Slowest relaxation of a stirred mixture of 3 species

N particles react by
2A ⇌ 2B, k = 2 forward, 2 back
A + B ⇌ A + C, k = 1 forward, 1 back
A + C ⇌ B + C, k = 1 forward, 1 back
2B ⇌ B + C, k = 2 forward, 2 back
2B ⇌ 2C, k = 2 forward, 2 back
at rates k·nn′/N, or k·n(n − 1)/N for like reactants. Bound the master equation's least nonzero decay rate Δ, over all compositions, as N → ∞.

All bounds are rounded outwards (lower ones down, upper ones up). The percentage width comes from the printed bounds.

Write dp/dt = −Hp/N. Detailed balance holds at A:B:C = 1:1:1, so H is similar to a sum of positive terms hᵢⱼ, one for each pair of particles. Two particles: H = [[4,0,0,−4,0,0], [0,1,−1,0,0,0], [0,−1,2,0,−1,0], [−4,0,0,12,−2,−4], [0,0,−1,−4,3,0], [0,0,0,−4,0,4]] on AA,AB,AC,BB,BC,CC. So a pair term has norm at most 15.444.

Upper bounds. The fractions obey a′ = −4a² − ac + 4b² + bc, b′ = 4a² − ab + 2ac − 10b² + bc + 4c², c′ = ab − ac + 6b² − 2bc − 4c². Near an equilibrium, linear observables are eigenfunctions up to an error of order 1/√N, so each nonzero eigenvalue x of the linearized dynamics is at least Δ. Its matrix is minus the Jacobian. For example, by composition A:B:C,
1:1:1 has [[9,−9,0], [−9,20,−11], [0,−11,11]]/3, x(3x² − 40x + 99) = 0, so Δ ≤ (20 − √103)/3 ≤ 3.28371.

Lower bounds. H² sums products of pair terms that coincide (≥ 0), share one particle (T) or are disjoint (R ≥ 0). If T + tR ≥ κH for n particles and some fixed t, averaging over the n-subsets of N particles gives T + tR(n − 3)/(N − 3) ≥ κH(N − 2)/(n − 2). For large N the left side is at most H², so Δ ≥ κ/(n − 2). For n = 3, κ is the least generalized eigenvalue away from the zero mode. On the class of connected states on which H acts:
AAA,AAB,AAC,ABB,ABC,ACC,BBB,BBC,BCC,CCC: H = [[12,0,0,−4,0,0,0,0,0,0], [0,6,−2,0,0,0,−12,0,0,0], [0,−2,8,0,−1,0,0,−4,0,0], [−12,0,0,14,−3,−4,0,0,0,0], [0,0,−2,−6,6,−2,0,−2,0,0], [0,0,0,−4,−1,8,0,0,−2,0], [0,−4,0,0,0,0,36,−4,−4,0], [0,0,−4,0,−1,0,−12,18,−4,−12], [0,0,0,0,0,−2,−12,−4,10,0], [0,0,0,0,0,0,0,−4,0,12]], T = [[96,0,0,−40,4,0,0,0,0,0], [0,52,−22,0,1,0,−312,40,32,0], [0,−22,42,2,−5,2,72,−38,0,0], [−120,0,2,90,−23,−18,0,4,8,0], [24,2,−10,−46,34,−14,12,−30,10,24], [0,0,2,−18,−7,42,24,6,−26,0], [0,−104,24,0,2,8,888,−140,−104,48], [0,40,−38,4,−15,6,−420,234,−20,−168], [0,32,0,8,5,−26,−312,−20,100,0], [0,0,0,0,4,0,48,−56,0,96]], κ = 0.3772
So Δ ≥ 0.377.

Lower bounds on Δ as n grows. Knabe's version uses only the n-particle gap ε and the pair term's norm, and the other columns are κ/(n − 2):
n | largest matrix | gap ε of H ≥ | Knabe (ε − 15.444)/(n − 2) | t = 0 | t = 1 | t = 100 | seconds
3 | 10 | 2.198 | none | 0.377 | 0.377 | 0.377 | 0.02
4 | 15 | 4.604 | none | 0.832 | 1.38 | 3.268 | 0.03
5 | 21 | 7.806 | none | 1.06 | 1.99 | 3.2773 | 0.03
7 | 36 | 16.63 | 0.2372 | 1.27 | 2.96 | 3.2806 | 0.04
10 | 66 | 29.33 | 1.73 | 1.40 | 3.189 | 3.2819 | 0.04
15 | 136 | 45.77 | 2.33 | 1.48 | 3.228 | 3.2826 | 0.09
25 | 351 | 78.61 | 2.74 | 1.54 | 3.253 | 3.28312 | 0.7

So 3.28312 ≤ Δ ≤ 3.28371, a width of 0.018% of the upper bound. A worst state (uncertified) at n = 25, t = 100 has mean composition 34:32:34%, against 33:33:33% (100% in all before rounding) for the best equilibrium above.